Delsarte–Yudin bounds for 15 axes on ℝP² with the Riesz repulsion 1/r^(3/2)

N = 15 undirected axes in ℝ³ act as classical particles. Two at an angle θ have the distance r = sin θ. The energy E sums 1/r^(3/2) over all 105 pairs, and E₀ is its minimum.

Bounds are rounded outwards (lower ones down, upper ones up). Gaps come from the printed bounds, and shares of the gap are rounded so that they add up.

With t = cos²θ, a pair has f(t) = 1/(1 − t)^(3/4). The zonal polynomials of ℝP² are P₁ = (3t − 1)/2, P₂ = (35t² − 30t + 3)/8, P₃ = (231t³ − 315t² + 105t − 5)/16, P₄ = (6435t⁴ − 12012t³ + 6930t² − 1260t + 35)/128, … By the addition theorem, each structure factor S_k = 1 + (2/15) Σ_pairs P_k(t) is a sum of squares. For h = Σ c_k P_k,
E = 112.5 c₀ − 7.5 h(1) + Σ_pairs (f − h) + 7.5 Σ_(k≥1) c_k S_k,
so E₀ ≥ 112.5 c₀ − 7.5 h(1) if h ≤ f and c₁, c₂, … ≥ 0.

Where should h touch f? The uniform moments are ⟨t^j⟩ = 1/3, 1/5, 1/7, 1/9, … If S₁ to S_m vanished, a particle's 14 partners would have Σ t^j = 15⟨t^j⟩ − 1 = 4, 2, 8/7, 2/3, … up to j = m. Rule m, the Gauss or Radau quadrature for these sums, puts w partners at each root t of a polynomial. As f's derivatives are nonnegative, its Hermite interpolant there is an h ≤ f. Each has c_k ≥ 0, and proves E₀ ≥ 7.5 Σ w f. The last column is the rule's own 1 + Σ w P_(m+1)(t), which no real configuration can make negative. All entries are calculated from the unrounded t and w.
m | polynomial | t (w) | f(t) | lower bound | S_(m+1)
1 | 7t − 2 | 2/7 (14) | 1.287 | 135.1 | −3.8
2 | t(2t − 1) | 0 (6), 1/2 (8) | 1.000, 1.682 | 145.90 | −2.1
3 | 21t² − 14t + 1 | 0.081 (8.32), 0.585 (5.68) | 1.066, 1.935 | 148.917 | 0
The rule for m = 4 is the same. Rule 3 has S₅ = 4.8, S₆ = −0.85, S₇ = 0.40, S₈ = 0.77, S₉ = 1.3.

For an explicit h of degree 3, round the nodes to 0.1, 0.1, 0.6, 0.6 (doubled where h is tangent). Calculated unrounded and shown to 5 decimals, f's divided differences are
order 0: 1.08223, 1.08223, 1.98818, 1.98818
order 1: 0.90186, 1.8119, 3.72783
order 2: 1.82009, 3.83186
order 3: 4.02354
h = 1.08223 + 0.90186(t − 0.1) + 1.82009(t − 0.1)² + 4.02354(t − 0.1)²(t − 0.6)
= 0.9861 + 1.0609t − 1.39874t² + 4.02354t³
= 1.63478 + 1.82396 P₁ + 0.93438 P₂ + 0.27869 P₃.
Here f − h = (t − 0.1)²(t − 0.6)² f⁽⁴⁾(ξ)/24 ≥ 0, h(1) = 4.6718 and E₀ ≥ 148.87.

Rule 3 violates S₆ ≥ 0. Linear programs go further, with h ≤ f proved in interval arithmetic.
degree | k > 3 held at S_k ≈ 0 | nearest shells t (w) with w ≥ 0.01, uncertified | lower bound | next S_k ≤ −0.002 (k ≤ 16) | seconds
6 | 6 | 0 (1.03), 0.098 (7.41), 0.589 (5.57) | 148.992 | S₇ = −0.50 | 0.03
7 | 6, 7 | 0.051 (4.9), 0.142 (3.62), 0.591 (5.48) | 149.035 | – | 0.04

The best of 1000 numerical descents has, numerically, the point group D3d, 4 kinds of site (6 + 3 + 3 + 3) and the Delaunay coordinations 5 (×6), 6 (×9), with t from 0.002 to 0.638. Its verified energy gives 149.035 ≤ E₀ ≤ 149.373. Random positions average 275.3, so the correlation energy (the amount that the upper bound saves) is 125.9. Relative to the correlation energy, the gap is 11% at degree 1, 2.8% at 2, 0.36% at 3, 0.30% at 6 and 0.27% at 7.

Of the remaining gap of 0.338, Σ (f − h) supplies 50.4% (all shares are uncertified, and from unrounded values). Here the trial's pairs are assigned to the relaxed optimum's nearest shell in t:
r | partners, relaxed | partners, trial | share of gap
0.639 | 5.48 | 5.6 | 47.5%
0.926 | 3.62 | 3.6 | 1.2%
0.974 | 4.90 | 4.8 | 1.7%
The S_k supply 49.6%. Forbidding P_k at degree 7 adds the last column to the relative gap. A 0 means zero within the solvers' tolerance.
k | c_k | relaxed S_k | trial S_k | share of gap | loss
1 | 1.76 | 0 | 9.7×10⁻⁶ | 0.1% | 32%
2 | 0.858 | 0 | 0.0067 | 12.8% | 9.4%
3 | 0.233 | 0 | 0.042 | 22.0% | 2.1%
4 | 0 | 0.20 | 0.31 | 0% | 0
5 | 0 | 4.1 | 3.7 | 0% | 0
6 | 0.0259 | 0 | 0.20 | 11.4% | 0.093%
7 | 0.0141 | 0 | 0.11 | 3.3% | 0.034%

No slack term can exceed the gap, so a ground state has every r ≥ 0.45 (by interval bounds on the last f − h; the trial's least is 0.602) and S₁ ≤ 0.338/(7.5c₁) ≤ 0.026.